Raising a lower bound with T1 and T2 operators, a few at a time: 4 electrons in 4 orbitals of the methaniminium ion with its H3–C–N–H5 dihedral at 80°

The methaniminium ion (CH₄N⁺, SMILES C=[NH2+]), turned about its C–N bond so that the dihedral H3–C–N–H5 is 80° (from 0°). Bond lengths in Å: N–H6 1.02. We keep 4 electrons in 4 localized RHF/6-31G* orbitals, and freeze the other 12. Filled in the mean field: 1 = σ(N–H6), 2 = p(N). Empty: 3 = p(C), 4 = σ*(N–H6).

Let a_p and b_p remove an up and a down electron from orbital p, and E_pq = a_p†a_q + b_p†b_q. Then H = Σ h_pq E_pq + ½ Σ (pq|rs) (E_pq E_rs − δ_qr E_ps) is defined by these rounded integrals, with h_pq = h_qp and (pq|rs) = (qp|rs) = (rs|pq). Any others are set to zero. That can drop small repulsion integrals, apart from their mean field, which we add to h. With that and the rounding, this H is only a model of the active space. Energies are in millihartree.
h11 = −2880, h22 = −2372, h33 = −1588, h44 = −1795, h12 = 31, h13 = 168, h14 = −287, h23 = 164, h24 = 26, h34 = −17
(11|11) = 741, (11|22) = 547, (11|33) = 355, (11|44) = 662, (22|22) = 621, (22|33) = 392, (22|44) = 486, (33|33) = 577, (33|44) = 313, (44|44) = 672
(12|12) = 48, (13|13) = 32, (14|14) = 159, (23|23) = 29, (24|24) = 23, (34|34) = 10
(11|12) = −21, (11|13) = −88, (11|14) = 59, (11|23) = −53, (11|24) = −2, (11|34) = −24, (22|12) = −3, (22|13) = −40, (22|14) = 126, (22|23) = −62, (22|24) = −17, (22|34) = −27, (33|12) = 15, (33|13) = 37, (33|14) = 59, (33|23) = 37, (33|24) = −3, (33|34) = −7, (44|12) = −26, (44|13) = −76, (44|14) = −10, (44|23) = −47, (44|24) = 2, (44|34) = −11
(12|13) = −4, (12|14) = 5, (12|24) = 25, (12|34) = −7, (13|14) = −9, (13|23) = 21, (13|24) = −6, (13|34) = 9, (14|23) = −22, (14|24) = −18, (14|34) = −30, (23|34) = 7, (24|34) = −2

E₀ is the lowest energy of this finite-basis H for N↑ = 2 up and N↓ = 2 down electrons. Write u_p = a_p†a_p and d_p = b_p†b_p for the occupations. ⟨H⟩ is linear in the moments, the expectation values of normal-ordered products, which make up the reduced density matrices (RDMs). As H is real, we can take the state to be real, so that a product and its adjoint have the same moment. We also average every state over exchanging up and down, so that ⟨d1⟩ = ⟨u1⟩ and so on. Minimizing ⟨H⟩ over all values of the moments that meet a chosen set of necessary conditions is a semidefinite program, and gives a lower bound (the variational 2-RDM method, or bootstrap).

The N-representability conditions that we impose are:
- Sum rules: ⟨(N↑ − 2)X⟩ = ⟨(N↓ − 2)X⟩ = 0, where X is 1, a_p†a_q or b_p†b_q.
- The square O†O has ⟨O†O⟩ ≥ 0 for every real combination O of the operators in a chosen basis, so that their moment matrix ⟨A†B⟩ is positive semidefinite. It has a block for each way of changing N↑ and N↓, up to exchanging them: a†a (with b†b and 1), a†b, aa, ba, a†a†, a†b†, a and a†. Complete blocks give the P (pair), Q (hole pair) and G (particle–hole) conditions.

For a cubic operator O, the three-body terms cancel in the anticommutator {O†, O} = O†O + OO†, which we take as its square. So ⟨{O†, O}⟩ ≥ 0 is one more condition on the same moments (Erdahl). Cubic operators in the basis get blocks of their own, with entries ⟨{A†, B}⟩. The blocks are a†aa (with b†ba) and b†aa, which if complete give the T2 condition, and aaa and baa, which give T1.

This H is small enough to diagonalize, so we do that first. To make a trial state, we take the main kets of the exact lowest state, and optimize and round their amplitudes. This trial state, which we don't normalize, gives an upper bound. In its kets, pq creates the singlet pair a_p†b_q† + a_q†b_p†, and pp creates a_p†b_p†.
ψ = 1000|11 22⟩ − 82|22 44⟩ − 47|11 33⟩ + 40|11 23⟩ + 19|12 33⟩ − 17|22 33⟩ − 15|12 44⟩ − 14|11 44⟩ + 11|11 24⟩ + 11|14 23⟩ − 8|12 34⟩ − 5|11 34⟩ + 4|33 44⟩ − 3|14 22⟩ − 3|14 33⟩
Its energy is U ≈ −7067.858, and its correlation energy, counted from its first ket, is 17.9. The orbitals hold 1.98, 1.99, 0.01 and 0.02 electrons. By the gap we mean U minus the lower bound, and by a gain or loss a rise or fall of the lower bound. We also use E₀ to judge our progress and decide when to stop.

We start with every linear and quadratic operator in the basis. The bound is then −7068.831.

At each step we look for single operators or small groups that would rule out the current minimizer, and shortlist them, mainly by cheap estimates that use ψ. We try each candidate by solving again, and keep the one that raises the bound most per operator. Those that we show or work through are picked afterwards: the winner, and a sample that favours large gains and violations. Choices are made before rounding, and ties or very near ties are broken arbitrarily. Gains, losses and computed bounds follow from the rounded gaps, so a very small gain or loss shows as zero. Moments, matrix entries, weights and other diagnostics are each rounded from unrounded values, so they can disagree in the last digits, or show as zero when small. Numbers are computed in floating point unless they are called proved. Proved bounds are rounded outwards, and the windows between them come from the printed numbers, as do percentages. By the minimizer we mean the optimal moments, taken near their analytic centre if they aren't unique.

The dual solution is a certificate: it writes ⟨H⟩ as the bound plus nonnegative terms, such as weighted squares. A term's slack is its value in ψ, so the slacks add up to the gap and show where the bound, or ψ, falls short. In a tight certificate, an operator's square can therefore have a large weight only if the operator nearly annihilates ψ. A certificate's split into squares isn't unique, so squares that we quote in different places can come from different splits. If a square averages to −v at the minimizer, forcing it up to zero should raise the bound by about kv²/2, where k is its stiffness. A new operator often gains more than that, since it allows other squares too. One extra solve gives the stiffness of every square: 1/k = gᵀ(∇²Φ)⁻¹g, where g is the gradient of that average with respect to the independent moments, and Φ = −μ Σ log det is the interior-point solver's barrier, summed over the blocks and scalar inequalities, at the central path's point with μ = gap/200.

Step 1. The gap is 0.973. We try 22 candidates, and show 6.
Slack in each block or other part of the certificate, leaving out any that rounds to zero: a†a 0.54, a†b 0.08, aa 0.01, ba 0.12, a†a† 0.01, a†b† 0.21.
Terms with most slack, taking at most one from each block: the square of u4 + d4 + 0.89 u1 − 1.77 + … with weight 54 has 0.16; the square of a1†b4† − a4†b1† − 0.13 a2†b3† + 0.13 a3†b2† + … with weight 144 has 0.13.
add | lowest eigenvector of the enlarged matrix | eigenvalue −v | eigenvector's square in ψ | k | kv²/2 | gain
b1†a4a1, b2†a4a1 | 0.8 b2†a4a1 + 0.6 b1†a4a1 | −0.00063 | 0.000032 | 510000 | 0.10 | 0.101
b3†a3a1, b3†a4a1, b3†a3a2, b4†a3a1 | 0.7 b3†a3a2 + 0.6 b3†a4a1 − 0.4 b3†a3a1 + 0.2 b4†a3a1 | −0.0011 | 0.00017 | 410000 | 0.25 | 0.231
b3†a4a1, b3†a3a2, b4†a4a2 | 0.7 b3†a3a2 + 0.6 b4†a4a2 + 0.3 b3†a4a1 | −0.0010 | 0.00006 | 230000 | 0.12 | 0.104
b3†a3a2 | b3†a3a2 | −0.00043 | 0.00015 | 430000 | 0.040 | 0.038
b3†a3a2, b4†a4a2 | 0.8 b3†a3a2 + 0.6 b4†a4a2 | −0.00088 | 0.000045 | 230000 | 0.089 | 0.078
b3a4a1, b3a3a2, b3a4a2, b4a4a2 | 0.7 b3a4a1 + 0.6 b3a3a2 + 0.4 b3a4a2 − 0.2 b4a4a2 | −0.0011 | 0.00017 | 410000 | 0.25 | 0.231
We keep b3†a3a1, b3†a4a1, b3†a3a2 and b4†a3a1. Since b4†a3a1 takes an electron from the nearly empty p(C), and its adjoint takes an electron from the nearly empty σ*(N–H6), both nearly annihilate ψ, and its square averages to only 0.011 there. The new certificate has b4†a3a1 in the square of b3†a3a2 + 0.81 b3†a4a1 − 0.34 b3†a3a1 + 0.26 b4†a3a1, with weight 225, and its cross terms with b4†a3a1 supply −40 of the coefficient −68 of ⟨a3†a4⟩ in ⟨H⟩.

Step 2. The gap is 0.742. We try 26 candidates, and show 10.
(a) The minimizer has ⟨u3d4⟩ = 0.0022 (0.0005 in ψ). For A = b1†a2a1 and B = b3†a4a1,
⟨{A†, A}⟩ = ⟨u1⟩ + ⟨u1u2⟩ − ⟨u1d1⟩ − ⟨u1d2⟩ = −0.00018
⟨{A†, B}⟩ = −⟨a1†b4†b2a3⟩ = −0.00059, ⟨{B†, B}⟩ = ⟨u3⟩ + ⟨u1u4⟩ − ⟨u1d3⟩ − ⟨u3d4⟩ = 0.0010
So O = A + 0.4B has ⟨{O†, O}⟩ = −0.00049, against 0.00018 in ψ.
Adding b1†a2a1 would give the enlarged matrix the lowest eigenvalue −0.00053, whose eigenvector's square has stiffness 260000, which suggests a gain of 0.037. It gains 0.033.
(b) The minimizer has ⟨u3⟩ = 0.0073 (0.0053 in ψ). For A = b1a4a3 and B = b4a3a1,
⟨{A†, A}⟩ = 1 − ⟨u1⟩ − ⟨u3⟩ − ⟨u4⟩ + ⟨u1d3⟩ + ⟨u1d4⟩ + ⟨u3u4⟩ = −0.00018
⟨{A†, B}⟩ = −⟨a1†b4†b1a4⟩ = −0.00044, ⟨{B†, B}⟩ = 1 − ⟨u1⟩ − ⟨u3⟩ − ⟨u4⟩ + ⟨u1u3⟩ + ⟨u1d4⟩ + ⟨u3d4⟩ = 0.0006
So O = A + 0.5B has ⟨{O†, O}⟩ = −0.00047, against 0.000015 in ψ.
Adding b4a3a1 and b1a4a3 would give eigenvalue −0.00038 and stiffness 570000, so we expect 0.041. They gain 0.064, and separately they gain 0.000 and 0.003.
(c) The minimizer has ⟨u3d4⟩ = 0.0022 (0.0005 in ψ). For A = b3†a4a1, B = b3†a4a2, C = b3†a3a1 and D = b4†a3a1,
⟨{A†, A}⟩ = ⟨u3⟩ + ⟨u1u4⟩ − ⟨u1d3⟩ − ⟨u3d4⟩ = 0.00100
⟨{A†, B}⟩ = ⟨u4a1†a2⟩ − ⟨d3a1†a2⟩ = 0.00251, ⟨{B†, B}⟩ = ⟨u3⟩ + ⟨u2u4⟩ − ⟨u2d3⟩ − ⟨u3d4⟩ = 0.0073
⟨{A†, C}⟩ = ⟨u1a3†a4⟩ − ⟨d3a3†a4⟩ = 0.00145, ⟨{B†, C}⟩ = ⟨a1†a3†a4a2⟩ = 0.0027, ⟨{C†, C}⟩ = ⟨u3⟩ + ⟨u1u3⟩ − ⟨u1d3⟩ − ⟨u3d3⟩ = 0.0036
⟨{A†, D}⟩ = −⟨a3†b3†b4a4⟩ = −0.00173, ⟨{B†, D}⟩ = 0, ⟨{C†, D}⟩ = ⟨a3†a4⟩ − ⟨d1a3†a4⟩ − ⟨d3a3†a4⟩ = 0.0006, ⟨{D†, D}⟩ = ⟨u4⟩ + ⟨u1u3⟩ − ⟨u1d4⟩ − ⟨u3d4⟩ = 0.0103
So O = A − 0.3B − 0.2C + 0.2D has ⟨{O†, O}⟩ = −0.00029, against 0.00020 in ψ.
Adding b3†a4a2 would give eigenvalue −0.00031 and stiffness 1500000, so we expect 0.072. It gains 0.089.
Gains from other candidates: b1†a3a1 → 0.013; b2†a3a2 → 0.030; b2†a4a3 → 0.085; b3†a2a1 → 0.031; b3†a4a3 → 0.048; b4†a3a2 → 0.010; b4†a4a2 → 0.004.
We keep b3†a4a2, which takes two electrons from p(N) and σ*(N–H6) and puts one into p(C). Since b3†a4a2 takes an electron from the nearly empty σ*(N–H6), and its adjoint puts an electron into the nearly full p(N), both nearly annihilate ψ, and its square averages to only 0.0094 there. The new certificate has b3†a4a2 in the square of b3†a4a1 + 0.77 b3†a3a2 + 0.23 b4†a3a1 − 0.23 b3†a4a2 − 0.21 b3†a3a1, with weight 291, and its cross terms with b3†a4a2 supply 29 of the coefficient 60 of ⟨a1†a3†a4a2⟩ in ⟨H⟩.

Step 3. The gap is 0.653. We try 25 candidates, and show 8.
The minimizer has ⟨u3d3⟩ = 0.0040 (0.0032 in ψ) and ⟨u2d3⟩ = 0.0033 (0.0027 in ψ). For A = b3†a3a2, B = b3†a4a1, C = b2†a4a2 and D = b3†a3a1,
⟨{A†, A}⟩ = ⟨u3⟩ + ⟨u2u3⟩ − ⟨u2d3⟩ − ⟨u3d3⟩ = 0.000097
⟨{A†, B}⟩ = ⟨a1†a4†a3a2⟩ = 0.000145, ⟨{B†, B}⟩ = ⟨u3⟩ + ⟨u1u4⟩ − ⟨u1d3⟩ − ⟨u3d4⟩ = 0.00108
⟨{A†, C}⟩ = −⟨a2†b3†b4a3⟩ = 0.00038, ⟨{B†, C}⟩ = −⟨a1†b2†b3a2⟩ = −0.00083, ⟨{C†, C}⟩ = ⟨u2⟩ + ⟨u2u4⟩ − ⟨u2d2⟩ − ⟨u2d4⟩ = 0.0040
⟨{A†, D}⟩ = ⟨u3a1†a2⟩ − ⟨d3a1†a2⟩ = −0.00005, ⟨{B†, D}⟩ = ⟨u1a3†a4⟩ − ⟨d3a3†a4⟩ = 0.00134, ⟨{C†, D}⟩ = 0, ⟨{D†, D}⟩ = ⟨u3⟩ + ⟨u1u3⟩ − ⟨u1d3⟩ − ⟨u3d3⟩ = 0.0034
So O = A − 0.5B − 0.2C + 0.2D has ⟨{O†, O}⟩ = −0.000088, against 0.000064 in ψ.
Adding b2†a4a2 would give eigenvalue −0.000083 and stiffness 2000000, so we expect 0.007. It gains 0.019.
Other candidates:
add | eigenvector | −v | in ψ | k | kv²/2 | gain
b1†a2a1 | 0.9 b1†a2a1 + 0.3 b3†a4a1 + 0.3 b3†a3a2 − 0.04 b3†a4a2 + … | −0.00056 | 0.000027 | 330000 | 0.052 | 0.043
b1†a4a1 | 0.8 b3†a4a1 + 0.4 b1†a4a1 − 0.2 b3†a4a2 + 0.2 b4†a3a1 + … | −0.00019 | 0.00012 | 980000 | 0.018 | 0.038
b1†a4a2 | 0.9 b3†a4a1 + 0.2 b3†a3a2 − 0.2 b3†a3a1 + 0.06 b1†a4a2 + … | −0.000030 | 0.000065 | 20000000 | 0.009 | 0.011
b2†a3a2 | 0.7 b3†a4a1 + 0.5 b3†a3a2 − 0.4 b2†a3a2 − 0.3 b3†a3a1 + … | −0.000080 | 0.000083 | 670000 | 0.002 | 0.009
b2†a4a3 | b3†a4a1 − 0.2 b3†a3a1 − 0.2 b3†a3a2 − 0.019 b2†a4a3 + … | −0.00025 | 0.00012 | 1900000 | 0.059 | 0.099
b4†a4a2 | 0.8 b4†a4a2 + 0.5 b3†a3a2 − 0.2 b4†a3a1 + 0.03 b3†a4a2 + … | −0.00035 | 0.000045 | 220000 | 0.013 | 0.014
b4a3a1, b1a4a3 | 0.9 b1a4a3 + 0.4 b4a3a1 | −0.00042 | 0.000017 | 680000 | 0.060 | 0.081
We keep b2†a4a3, which takes two electrons from p(C) and σ*(N–H6) and puts one into p(N). To see why b3†a4a1 and b2†a4a3 go together, note that (b3†a4a1)†|12 33⟩ = (b2†a4a3)†|11 22⟩. These kets have amplitudes 19 and 1000 in ψ, so they cancel in the adjoint of b3†a4a1 − 0.019 b2†a4a3. Its square averages to 0.00082 in ψ, against 0.0012 for b3†a4a1 alone. The new certificate has b2†a4a3 in the square of b3†a4a1 − 0.3 b3†a3a2 − 0.21 b3†a3a1 − 0.014 b2†a4a3 + …, with weight 573, and its cross terms with b2†a4a3 supply 16 of the coefficient 84 of ⟨a1†b2†b3a3⟩ in ⟨H⟩.

Step 4. The gap is 0.554. We try 24 candidates, and show 11.
Slack by part: a†a 0.25, a†b 0.07, ba 0.07, a†b† 0.11, b†aa 0.05.
Terms with most slack: the square of a1†a4 + b1†b4 + 0.61 a2†a1 + 1.06 + … with weight 73 has 0.09; the square of a1†b4† − a4†b1† − 0.14 a2†b4† + 0.14 a4†b2† + … with weight 97 has 0.08.
(a) The minimizer has ⟨u3d4⟩ = 0.0018 (0.0005 in ψ). For A = b4†a3a2, B = b3†a4a1, C = b3†a4a2 and D = b2†a4a3,
⟨{A†, A}⟩ = ⟨u4⟩ + ⟨u2u3⟩ − ⟨u2d4⟩ − ⟨u3d4⟩ = 0.00079
⟨{A†, B}⟩ = 0, ⟨{B†, B}⟩ = ⟨u3⟩ + ⟨u1u4⟩ − ⟨u1d3⟩ − ⟨u3d4⟩ = 0.00128
⟨{A†, C}⟩ = −⟨a3†b3†b4a4⟩ = −0.00161, ⟨{B†, C}⟩ = ⟨u4a1†a2⟩ − ⟨d3a1†a2⟩ = 0.00254, ⟨{C†, C}⟩ = ⟨u3⟩ + ⟨u2u4⟩ − ⟨u2d3⟩ − ⟨u3d4⟩ = 0.0079
⟨{A†, D}⟩ = ⟨a2†b2†b4a4⟩ = −0.0208, ⟨{B†, D}⟩ = −⟨a1†b2†b3a3⟩ = 0.0220, ⟨{C†, D}⟩ = −⟨a2†b2†b3a3⟩ = 0.047, ⟨{D†, D}⟩ = ⟨u2⟩ − ⟨u2d3⟩ − ⟨u2d4⟩ + ⟨u3u4⟩ = 0.98
So O = A − 0.9B + 0.3C + 0.03D has ⟨{O†, O}⟩ = −0.00051, against 0.00043 in ψ.
Adding b4†a3a2 would give eigenvalue −0.00032 and stiffness 1300000, so we expect 0.067. It gains 0.128.
(b) The minimizer has ⟨u3⟩ = 0.0068 (0.0053 in ψ) and ⟨u4⟩ = 0.0085 (0.0080 in ψ). For A = b1a4a3 and B = b4a3a1,
⟨{A†, A}⟩ = 1 − ⟨u1⟩ − ⟨u3⟩ − ⟨u4⟩ + ⟨u1d3⟩ + ⟨u1d4⟩ + ⟨u3u4⟩ = −0.00027
⟨{A†, B}⟩ = −⟨a1†b4†b1a4⟩ = −0.00047, ⟨{B†, B}⟩ = 1 − ⟨u1⟩ − ⟨u3⟩ − ⟨u4⟩ + ⟨u1u3⟩ + ⟨u1d4⟩ + ⟨u3d4⟩ = 0.0006
So O = A + 0.4B has ⟨{O†, O}⟩ = −0.00055, against 0.000033 in ψ.
Adding b4a3a1 and b1a4a3 would give eigenvalue −0.00047 and stiffness 650000, so we expect 0.072. They gain 0.093, and separately they gain 0.000 and 0.010.
Gains from other candidates: b1†a2a1 → 0.056; b1†a3a2 → 0.055; b1†a4a2 → 0.019; b2†a4a2 → 0.009; b3†a2a1 → 0.039; b4†a2a1 → 0.050; b4†a4a1 → 0.015; b4†a4a2 → 0.017; b4†a4a3 → 0.001.
We keep b4†a3a2, which takes two electrons from p(N) and p(C) and puts one into σ*(N–H6). The new certificate has b4†a3a2 in the square of b3†a4a1 − 0.66 b4†a3a2 − 0.25 b3†a4a2 − 0.015 b2†a4a3 + …, with weight 556, and its cross terms with b4†a3a2 supply 11 of the coefficient 46 of ⟨a2†b2†b4a4⟩ in ⟨H⟩.

Step 5. The gap is 0.426. We try 25 candidates, and show 9.
(a) The minimizer has ⟨u3⟩ = 0.0067 (0.0053 in ψ) and ⟨u4⟩ = 0.0084 (0.0080 in ψ). For A = b1a4a3 and B = b4a3a1,
⟨{A†, A}⟩ = 1 − ⟨u1⟩ − ⟨u3⟩ − ⟨u4⟩ + ⟨u1d3⟩ + ⟨u1d4⟩ + ⟨u3u4⟩ = −0.00017
⟨{A†, B}⟩ = −⟨a1†b4†b1a4⟩ = −0.00044, ⟨{B†, B}⟩ = 1 − ⟨u1⟩ − ⟨u3⟩ − ⟨u4⟩ + ⟨u1u3⟩ + ⟨u1d4⟩ + ⟨u3d4⟩ = 0.0006
So O = A + 0.4B has ⟨{O†, O}⟩ = −0.00043, against 0.000033 in ψ.
Adding b4a3a1 and b1a4a3 would give eigenvalue −0.00037 and stiffness 750000, so we expect 0.051. They gain 0.047, and separately they gain 0.000 and 0.006.
(b) The minimizer has ⟨u3d4⟩ = 0.0018 (0.0005 in ψ) and ⟨a2†b3†b2a4⟩ = 0.0013 (0.0008 in ψ; coefficient 0 in ⟨H⟩). For A = b3†a4a1, B = b2†a2a1, C = b3†a4a2 and D = b4†a3a1,
⟨{A†, A}⟩ = ⟨u3⟩ + ⟨u1u4⟩ − ⟨u1d3⟩ − ⟨u3d4⟩ = 0.00120
⟨{A†, B}⟩ = −⟨a2†b3†b2a4⟩ = −0.00133, ⟨{B†, B}⟩ = ⟨u2⟩ + ⟨u1u2⟩ − ⟨u1d2⟩ − ⟨u2d2⟩ = 0.00259
⟨{A†, C}⟩ = ⟨u4a1†a2⟩ − ⟨d3a1†a2⟩ = 0.00249, ⟨{B†, C}⟩ = ⟨a1†b3†b2a4⟩ = −0.00134, ⟨{C†, C}⟩ = ⟨u3⟩ + ⟨u2u4⟩ − ⟨u2d3⟩ − ⟨u3d4⟩ = 0.0081
⟨{A†, D}⟩ = −⟨a3†b3†b4a4⟩ = −0.00123, ⟨{B†, D}⟩ = −⟨a2†b3†b2a4⟩ = −0.00133, ⟨{C†, D}⟩ = 0, ⟨{D†, D}⟩ = ⟨u4⟩ + ⟨u1u3⟩ − ⟨u1d4⟩ − ⟨u3d4⟩ = 0.0105
So O = A + 0.5B − 0.2C + 0.2D has ⟨{O†, O}⟩ = −0.00022, against 0.00017 in ψ.
Adding b2†a2a1 would give eigenvalue −0.00032 and stiffness 200000, so we expect 0.010. It gains 0.032.
(c) For A = b1†a2a1 and B = b4†a3a1,
⟨{A†, A}⟩ = ⟨u1⟩ + ⟨u1u2⟩ − ⟨u1d1⟩ − ⟨u1d2⟩ = −0.00017
⟨{A†, B}⟩ = −⟨a1†b3†b2a4⟩ = 0.0013, ⟨{B†, B}⟩ = ⟨u4⟩ + ⟨u1u3⟩ − ⟨u1d4⟩ − ⟨u3d4⟩ = 0.011
So O = A − 0.1B has ⟨{O†, O}⟩ = −0.00032, against 0.000062 in ψ.
Adding b1†a2a1 would give eigenvalue −0.00045 and stiffness 460000, so we expect 0.047. It gains 0.035.
Gains from other candidates: b1†a3a1 → 0.021; b1†a3a2 → 0.067; b1†a4a2 → 0.002; b1†a4a3 → 0.007; b2†a4a1 → 0.006; b1a4a3 → 0.006.
We keep b1†a3a2, which takes two electrons from p(N) and p(C) and puts one into σ(N–H6).

Step 6. The gap is 0.359. We try 23 candidates, and show 11.
(a) For A = b1†a2a1 and B = b4†a3a1,
⟨{A†, A}⟩ = ⟨u1⟩ + ⟨u1u2⟩ − ⟨u1d1⟩ − ⟨u1d2⟩ = −0.00007
⟨{A†, B}⟩ = −⟨a1†b3†b2a4⟩ = 0.0015, ⟨{B†, B}⟩ = ⟨u4⟩ + ⟨u1u3⟩ − ⟨u1d4⟩ − ⟨u3d4⟩ = 0.011
So O = A − 0.1B has ⟨{O†, O}⟩ = −0.00026, against 0.000062 in ψ.
Adding b1†a2a1 would give eigenvalue −0.00039 and stiffness 470000, so we expect 0.036. It gains 0.038.
(b) The minimizer has ⟨u3d3⟩ = 0.0039 (0.0032 in ψ) and ⟨u2d3⟩ = 0.0031 (0.0027 in ψ). For A = b3†a3a2, B = b4†a4a1, C = b4†a3a1 and D = b3†a4a2,
⟨{A†, A}⟩ = ⟨u3⟩ + ⟨u2u3⟩ − ⟨u2d3⟩ − ⟨u3d3⟩ = 0.000169
⟨{A†, B}⟩ = 0, ⟨{B†, B}⟩ = ⟨u4⟩ + ⟨u1u4⟩ − ⟨u1d4⟩ − ⟨u4d4⟩ = 0.00041
⟨{A†, C}⟩ = −⟨a1†b3†b4a2⟩ = −0.00128, ⟨{B†, C}⟩ = ⟨u1a3†a4⟩ − ⟨d4a3†a4⟩ = 0.00108, ⟨{C†, C}⟩ = ⟨u4⟩ + ⟨u1u3⟩ − ⟨u1d4⟩ − ⟨u3d4⟩ = 0.0109
⟨{A†, D}⟩ = ⟨u2a3†a4⟩ − ⟨d3a3†a4⟩ = −0.00011, ⟨{B†, D}⟩ = −⟨a1†b3†b4a2⟩ = −0.00128, ⟨{C†, D}⟩ = 0, ⟨{D†, D}⟩ = ⟨u3⟩ + ⟨u2u4⟩ − ⟨u2d3⟩ − ⟨u3d4⟩ = 0.0086
So O = A − 0.7B + 0.2C − 0.1D has ⟨{O†, O}⟩ = −0.000080, against 0.00011 in ψ.
Adding b4†a4a1 would give eigenvalue −0.00021 and stiffness 1600000, so we expect 0.035. It gains 0.067.
(c) The minimizer has ⟨u3⟩ = 0.0066 (0.0053 in ψ). For A = b1a4a3 and B = b4a3a1,
⟨{A†, A}⟩ = 1 − ⟨u1⟩ − ⟨u3⟩ − ⟨u4⟩ + ⟨u1d3⟩ + ⟨u1d4⟩ + ⟨u3u4⟩ = −0.00007
⟨{A†, B}⟩ = −⟨a1†b4†b1a4⟩ = −0.00046, ⟨{B†, B}⟩ = 1 − ⟨u1⟩ − ⟨u3⟩ − ⟨u4⟩ + ⟨u1u3⟩ + ⟨u1d4⟩ + ⟨u3d4⟩ = 0.0007
So O = A + 0.5B has ⟨{O†, O}⟩ = −0.00036, against 0.000015 in ψ.
Adding b4a3a1 and b1a4a3 would give eigenvalue −0.00029 and stiffness 990000, so we expect 0.042. They gain 0.041, and separately they gain 0.000 and 0.002.
Gains from other candidates: b1†a3a1 → 0.009; b1†a4a1 → 0.021; b1†a4a2 → 0.021; b2†a3a1 → 0.023; b2†a4a1 → 0.010; b3†a4a3 → 0.028; b4†a4a2 → 0.020; b3a2a1, b4a2a1 and b1a3a1 → 0.034.
We keep b4†a4a1, which takes two electrons from σ(N–H6) and σ*(N–H6) and puts one into σ*(N–H6).

Step 7. The gap is 0.292. We try 23 candidates, and show 6.
Slack by part: a†a 0.138, a†b 0.033, aa 0.002, ba 0.037, a†a† 0.002, a†b† 0.025, b†aa 0.055.
add | eigenvector | −v | in ψ | k | kv²/2 | gain
b1†a2a1 | 0.9 b1†a2a1 + 0.2 b3†a4a1 + 0.2 b4†a3a2 − 0.1 b3†a3a1 + … | −0.00044 | 0.000022 | 460000 | 0.045 | 0.042
b1†a3a1 | 0.6 b1†a3a1 + 0.5 b1†a3a2 + 0.4 b4†a3a2 − 0.3 b3†a3a2 + … | −0.00016 | 0.00010 | 560000 | 0.007 | 0.011
b3†a4a3 | 0.7 b3†a4a3 − 0.4 b1†a3a2 − 0.3 b4†a3a2 + 0.3 b3†a3a2 + … | −0.00039 | 0.000042 | 570000 | 0.043 | 0.041
b4†a4a3 | 0.8 b4†a4a3 + 0.4 b3†a4a1 + 0.3 b4†a4a1 − 0.1 b3†a3a1 + … | −0.00025 | 0.00011 | 320000 | 0.010 | 0.013
b4a3a1, b1a4a3 | 0.9 b1a4a3 + 0.4 b4a3a1 | −0.00034 | 0.000016 | 880000 | 0.051 | 0.049
b1a4a3 | b1a4a3 | −0.00013 | 0.00026 | 520000 | 0.004 | 0.004
We keep b1†a2a1, which takes two electrons from σ(N–H6) and p(N) and puts one into σ(N–H6).

Step 8. The gap is 0.250. We try 23 candidates, and show 6.
(a) The minimizer has ⟨u3d3⟩ = 0.0038 (0.0032 in ψ) and ⟨u3d4⟩ = 0.0012 (0.0005 in ψ). For A = b3†a3a2, B = b3†a4a3, C = b4†a3a2 and D = b2†a4a3,
⟨{A†, A}⟩ = ⟨u3⟩ + ⟨u2u3⟩ − ⟨u2d3⟩ − ⟨u3d3⟩ = 0.000177
⟨{A†, B}⟩ = −⟨u3a2†a4⟩ + ⟨d3a2†a4⟩ = −0.000375, ⟨{B†, B}⟩ = ⟨u3⟩ + ⟨u3u4⟩ − ⟨u3d3⟩ − ⟨u3d4⟩ = 0.00239
⟨{A†, C}⟩ = ⟨a3†a4⟩ − ⟨d2a3†a4⟩ − ⟨d3a3†a4⟩ = 0.000384, ⟨{B†, C}⟩ = ⟨a2†b3†b4a4⟩ = −0.00043, ⟨{C†, C}⟩ = ⟨u4⟩ + ⟨u2u3⟩ − ⟨u2d4⟩ − ⟨u3d4⟩ = 0.00097
⟨{A†, D}⟩ = ⟨a2†b2†b4a3⟩ = −0.0059, ⟨{B†, D}⟩ = ⟨a2†a3⟩ − ⟨d3a2†a3⟩ − ⟨d4a2†a3⟩ = 0.0444, ⟨{C†, D}⟩ = ⟨a2†b2†b4a4⟩ = −0.0154, ⟨{D†, D}⟩ = ⟨u2⟩ − ⟨u2d3⟩ − ⟨u2d4⟩ + ⟨u3u4⟩ = 0.985
So O = A + 0.55B − 0.5C − 0.03D has ⟨{O†, O}⟩ = −0.00010, against 0.00018 in ψ.
Adding b3†a4a3 would give eigenvalue −0.00018 and stiffness 710000, so we expect 0.012. It gains 0.019.
(b) The minimizer has ⟨u3d3⟩ = 0.0038 (0.0032 in ψ) and ⟨u1d3⟩ = 0.0048 (0.0043 in ψ). For A = b3†a3a1, B = b3†a4a2 and C = b3†a2a1,
⟨{A†, A}⟩ = ⟨u3⟩ + ⟨u1u3⟩ − ⟨u1d3⟩ − ⟨u3d3⟩ = 0.00246
⟨{A†, B}⟩ = ⟨a1†a3†a4a2⟩ = 0.00282, ⟨{B†, B}⟩ = ⟨u3⟩ + ⟨u2u4⟩ − ⟨u2d3⟩ − ⟨u3d4⟩ = 0.0086
⟨{A†, C}⟩ = ⟨u1a2†a3⟩ − ⟨d3a2†a3⟩ = 0.0443, ⟨{B†, C}⟩ = −⟨u2a1†a4⟩ + ⟨d3a1†a4⟩ = 0.003, ⟨{C†, C}⟩ = ⟨u3⟩ + ⟨u1u2⟩ − ⟨u1d3⟩ − ⟨u2d3⟩ = 0.99
So O = A − 0.3B − 0.04C has ⟨{O†, O}⟩ = −0.00035, against 0.000086 in ψ.
Adding b3†a2a1 would give eigenvalue −0.00043 and stiffness 490000, so we expect 0.045. It gains 0.051.
Gains from other candidates: b2†a4a1 → 0.023; b2†a4a2 → 0.024; b4†a4a2 → 0.046; b1a3a1, b4a3a1 and b2a3a2 → 0.024.
We keep b3†a2a1, which takes two electrons from σ(N–H6) and p(N) and puts one into p(C). Note that b3†a3a1|11 23⟩ = b3†a2a1|11 22⟩. These kets have amplitudes 40 and 1000 in ψ, so they cancel in b3†a3a1 − 0.04 b3†a2a1. Its square averages to 0.00074 in ψ, against 0.0023 for b3†a3a1 alone. The new certificate has b3†a2a1 in the square of b3†a3a1 − 0.38 b4†a3a2 − 0.35 b3†a4a2 − 0.19 b4†a4a1 − 0.04 b3†a2a1 + …, with weight 163, and its cross terms with b3†a2a1 supply −2.4 of the coefficient −8 of ⟨a2†b4†b3a4⟩ in ⟨H⟩.

Step 9. The gap is 0.199. We try 23 candidates, and show 7.
Terms with most slack: the square of a1†a4 + b1†b4 − 0.19 a1†a3 − 0.19 b1†b3 + … with weight 402 has 0.06; the square of b4a4 − 0.38 b3a2 − 0.38 b2a3 − 0.23 b4a3 + … with weight 81 has 0.026; the square of b3†a4a1 − 0.54 b4†a3a2 − 0.53 b4†a4a1 + 0.52 b1†a3a2 + … with weight 309 has 0.025.
(a) The minimizer has ⟨u3⟩ = 0.0063 (0.0053 in ψ). For A = b2a3a2, B = b1a4a3 and C = b1a3a1,
⟨{A†, A}⟩ = 1 − 2⟨u2⟩ − ⟨u3⟩ + ⟨u2u3⟩ + ⟨u2d2⟩ + ⟨u2d3⟩ = 0.00037
⟨{A†, B}⟩ = −⟨a1†b4†b2a2⟩ = 0.00033, ⟨{B†, B}⟩ = 1 − ⟨u1⟩ − ⟨u3⟩ − ⟨u4⟩ + ⟨u1d3⟩ + ⟨u1d4⟩ + ⟨u3u4⟩ = 0.0002
⟨{A†, C}⟩ = ⟨a1†b1†b2a2⟩ = 0.0020, ⟨{B†, C}⟩ = ⟨a1†a4⟩ − ⟨d1a1†a4⟩ − ⟨u3a1†a4⟩ = −0.0005, ⟨{C†, C}⟩ = 1 − 2⟨u1⟩ − ⟨u3⟩ + ⟨u1u3⟩ + ⟨u1d1⟩ + ⟨u1d3⟩ = 0.010
So O = A − 0.8B − 0.2C has ⟨{O†, O}⟩ = −0.00059, against 0.00022 in ψ.
Adding b1a3a1, b2a3a2 and b1a4a3 would give eigenvalue −0.00032 and stiffness 570000, so we expect 0.029. They gain 0.022, though none of them helps alone.
(b) The minimizer has ⟨u2u4⟩ = 0.0066 (0.0072 in ψ) and ⟨u4d4⟩ = 0.00751 (0.00728 in ψ). For A = b4†a4a2 and B = b4†a3a1,
⟨{A†, A}⟩ = ⟨u4⟩ + ⟨u2u4⟩ − ⟨u2d4⟩ − ⟨u4d4⟩ = 0.00054
⟨{A†, B}⟩ = ⟨a1†a3†a4a2⟩ = 0.00277, ⟨{B†, B}⟩ = ⟨u4⟩ + ⟨u1u3⟩ − ⟨u1d4⟩ − ⟨u3d4⟩ = 0.0110
So O = A − 0.2B has ⟨{O†, O}⟩ = −0.00013, against 0.00015 in ψ.
Adding b4†a4a2 would give eigenvalue −0.00023 and stiffness 560000, so we expect 0.015. It gains 0.029.
Gains from other candidates: b1†a4a2 → 0.010; b1†a4a2 and b2†a4a1 → 0.054; b2†a4a1 → 0.027; b2†a4a2 → 0.024; b4a3a1 and b1a4a3 → 0.008.
We keep b4†a4a2, which takes two electrons from p(N) and σ*(N–H6) and puts one into σ*(N–H6). The new certificate has b4†a4a2 in the square of b4†a4a2 − 0.95 b1†a2a1 + 0.34 b4†a4a1 + 0.21 b3†a4a1 + …, with weight 251.

Step 10. The gap is 0.170. We try 23 candidates, and show 9.
(a) The minimizer has ⟨a1†a3⟩ = −0.00053 (−0.00080 in ψ; coefficient 672 in ⟨H⟩) and ⟨d3a1†a3⟩ = −0.00101 (−0.00076 in ψ; coefficient 148 in ⟨H⟩). For A = b1†a3a2, B = b3†a3a2 and C = b2†a3a1,
⟨{A†, A}⟩ = ⟨u1⟩ − ⟨u1d2⟩ − ⟨u1d3⟩ + ⟨u2u3⟩ = 0.00061
⟨{A†, B}⟩ = ⟨a1†a3⟩ − ⟨d2a1†a3⟩ − ⟨d3a1†a3⟩ = 0.000179, ⟨{B†, B}⟩ = ⟨u3⟩ + ⟨u2u3⟩ − ⟨u2d3⟩ − ⟨u3d3⟩ = 0.00020
⟨{A†, C}⟩ = −⟨a1†b1†b2a2⟩ = −0.00199, ⟨{B†, C}⟩ = −⟨a1†b3†b2a2⟩ = 0.00025, ⟨{C†, C}⟩ = ⟨u2⟩ + ⟨u1u3⟩ − ⟨u1d2⟩ − ⟨u2d3⟩ = 0.0084
So O = A − 0.9B + 0.3C has ⟨{O†, O}⟩ = −0.00012, against 0.00022 in ψ.
Adding b2†a3a1 would give eigenvalue −0.00018 and stiffness 740000, so we expect 0.012. It gains 0.019.
(b) The minimizer has ⟨u1a3†a4⟩ = 0.00120 (0.00086 in ψ; coefficient −60 in ⟨H⟩). For A = b4†a4a1, B = b3†a4a2, C = b4†a3a1 and D = b1†a4a3,
⟨{A†, A}⟩ = ⟨u4⟩ + ⟨u1u4⟩ − ⟨u1d4⟩ − ⟨u4d4⟩ = 0.000267
⟨{A†, B}⟩ = −⟨a1†b3†b4a2⟩ = −0.00110, ⟨{B†, B}⟩ = ⟨u3⟩ + ⟨u2u4⟩ − ⟨u2d3⟩ − ⟨u3d4⟩ = 0.0090
⟨{A†, C}⟩ = ⟨u1a3†a4⟩ − ⟨d4a3†a4⟩ = 0.00072, ⟨{B†, C}⟩ = 0, ⟨{C†, C}⟩ = ⟨u4⟩ + ⟨u1u3⟩ − ⟨u1d4⟩ − ⟨u3d4⟩ = 0.0109
⟨{A†, D}⟩ = −⟨a1†b1†b4a3⟩ = −0.0003, ⟨{B†, D}⟩ = −⟨a1†b2†b3a3⟩ = 0.0196, ⟨{C†, D}⟩ = ⟨a1†b1†b4a4⟩ = −0.0812, ⟨{D†, D}⟩ = ⟨u1⟩ − ⟨u1d3⟩ − ⟨u1d4⟩ + ⟨u3u4⟩ = 0.99
So O = A + 0.2B − 0.2C − 0.02D has ⟨{O†, O}⟩ = −0.000063, against 0.000087 in ψ.
Adding b1†a4a3 would give eigenvalue −0.00018 and stiffness 1600000, so we expect 0.026. It gains 0.037.
Gains from other candidates: b1†a4a1 → 0.014; b1†a4a2 → 0.017; b1†a4a2, b1†a4a3 and b2†a4a1 → 0.088; b1†a4a2 and b2†a4a1 → 0.054; b2†a4a1 → 0.028; b4†a4a3 → 0.015; b1a3a1, b2a3a2 and b1a4a3 → 0.016.
We keep b1†a4a3, which takes two electrons from p(C) and σ*(N–H6) and puts one into σ(N–H6). Note that (b4†a3a1)†|22 44⟩ = (b1†a4a3)†|11 22⟩. These kets have amplitudes −82 and 1000 in ψ, so they cancel in the adjoint of b4†a3a1 + 0.082 b1†a4a3. Its square averages to 0.0043 in ψ, against 0.011 for b4†a3a1 alone.

Step 11. The gap is 0.133. We try 22 candidates.
Terms with most slack: the square of a1†a4 + b1†b4 − 0.23 a1†a3 − 0.23 b1†b3 + … with weight 365 has 0.048; the square of b3†a4a1 − 0.58 b3†a3a2 − 0.55 b4†a3a2 + 0.45 b1†a3a2 + … with weight 356 has 0.018; the square of b4a4 − 0.23 b4a3 − 0.23 b3a4 − 0.19 b3a2 + … with weight 125 has 0.012.
As a check, we then solve for each operator not yet in block b†aa, with these gains: b1†a3a1 → 0.004; b1†a4a1 → 0.010; b1†a4a2 → 0.025; b2†a2a1 → 0.007; b2†a3a1 → 0.027; b2†a4a1 → 0.016; b2†a3a2 → 0.003; b2†a4a2 → 0.011; b3†a4a3 → 0.014; b4†a2a1 → 0.011; b4†a4a3 → 0.013.
The best of these is also the best of our candidates. We keep b2†a3a1, which takes two electrons from σ(N–H6) and p(C) and puts one into p(N).

Step 12. The gap is 0.106. We try 20 candidates, and show 10.
add | eigenvector | −v | in ψ | k | kv²/2 | gain
b1†a4a1 | 0.6 b4†a4a2 − 0.5 b1†a2a1 − 0.4 b1†a3a2 − 0.4 b1†a4a1 + … | −0.000048 | 0.000024 | 940000 | 0.001 | 0.005
b1†a4a1, b2†a4a1 | 0.5 b2†a4a1 − 0.5 b3†a3a1 + 0.4 b1†a4a1 − 0.4 b4†a4a2 + … | −0.00021 | 0.000025 | 570000 | 0.013 | 0.017
b1†a4a2 | 0.7 b1†a2a1 + 0.5 b4†a4a2 − 0.3 b4†a3a1 − 0.1 b1†a4a2 + … | −0.000056 | 0.000019 | 6200000 | 0.010 | 0.018
b1†a4a2, b2†a4a1 | 0.6 b2†a4a1 − 0.4 b1†a2a1 − 0.4 b4†a4a2 − 0.3 b3†a3a1 + … | −0.00034 | 0.000014 | 330000 | 0.019 | 0.039
b2†a3a2 | 0.6 b2†a3a2 − 0.5 b4†a3a2 − 0.4 b3†a3a2 + 0.3 b3†a3a1 + … | −0.00010 | 0.000044 | 380000 | 0.002 | 0.005
b2†a4a2 | 0.7 b3†a3a2 − 0.4 b2†a4a2 + 0.3 b1†a3a2 + 0.3 b4†a4a1 + … | −0.000084 | 0.000027 | 1400000 | 0.005 | 0.009
b3†a4a3 | 0.7 b3†a4a3 + 0.4 b3†a3a2 − 0.4 b4†a4a2 − 0.3 b3†a4a1 + … | −0.00017 | 0.000009 | 500000 | 0.007 | 0.011
b4†a2a1 | 0.6 b1†a3a2 − 0.5 b4†a3a2 − 0.4 b4†a3a1 + 0.017 b4†a2a1 + … | −0.000061 | 0.000010 | 5500000 | 0.010 | 0.015
b4†a4a3 | 0.6 b4†a4a3 + 0.5 b4†a4a2 − 0.4 b1†a2a1 + 0.4 b4†a3a2 + … | −0.000072 | 0.000032 | 280000 | 0.001 | 0.009
b1a3a1, b2a3a2, b1a4a3 | 0.7 b2a3a2 − 0.7 b1a4a3 − 0.2 b1a3a1 | −0.000075 | 0.00014 | 550000 | 0.002 | 0.002
We keep b1†a4a2 and b2†a4a1. The new certificate has b1†a4a2 in the square of b4†a3a2 − 0.97 b1†a2a1 − 0.93 b4†a4a2 + 0.44 b1†a4a2 + …, with weight 93, and its cross terms with b1†a4a2 supply 79 of the coefficient 404 of ⟨u2a1†a4⟩ in ⟨H⟩.

With 16 operators added, the bound is −7067.925 and the gap is 0.067. We stop here, because little is left to gain in this way.

To judge what completing one block would gain, we can add up kv²/2 over the negative eigenvectors that it would have at the last minimizer:
block | lowest eigenvalue | Σ kv²/2 | gain
a†aa | −0.00018 | 0.055 | 0.048
b†aa | −0.00011 | 0.012 | 0.021
aaa | 0 | 0 | 0.000
baa | −0.00011 | 0.012 | 0.021
Completing every cubic block would leave a gap of 0.019.

Call an orbital full if it holds over 1.5 electrons in ψ, empty if under 0.5, and otherwise half-full. This is what the bound loses when a whole class of operators is taken out of the basis, leaving aside the constant and any linear operators:
takes electrons from | puts them into | operators | loss
full, full | full | 1 | 0.070
empty, full | full | 4 | 0.113
empty, empty | full | 2 | 0.143
full, full | empty | 1 | 0.014
empty, full | empty | 8 | 0.734

The sum-of-squares certificate for the conditions that we chose, rounded to rational numbers and verified in exact arithmetic, proves E₀ ≥ −7067.926. These are some of its main squares:
weight | operator | slack
519 | b1†b4 − 0.18 a2†a3 − 0.17 b2†b3 − 0.14 a1†a3 + … | 0.020
748 | b3†a4a1 − 0.43 b4†a3a2 − 0.24 b3†a4a2 + 0.18 b4†a4a2 + … | 0.005
466 | b1†a2a1 + 0.42 b4†a4a2 − 0.27 b4†a3a1 + 0.18 b4†a3a2 + … | 0.001
291 | b3†a3a2 − 0.76 b4†a4a1 − 0.35 b4†a3a2 − 0.31 b1†a3a2 + … | 0.001
117 | b3†a3a1 − 0.8 b4†a3a2 − 0.46 b2†a4a1 − 0.3 b4†a3a1 + … | 0.002
105 | b4†a4a2 + 0.69 b4†a4a1 − 0.54 b4†a3a1 − 0.53 b2†a4a1 + … | 0.001

With the trial state, we have proved −7067.926 ≤ E₀ ≤ −7067.858, a window of 0.068, or 0.38% of ψ's correlation energy. Our earlier diagonalization gave E₀ ≈ −7067.877, so the lower bound is off by 0.049 and the upper by 0.019.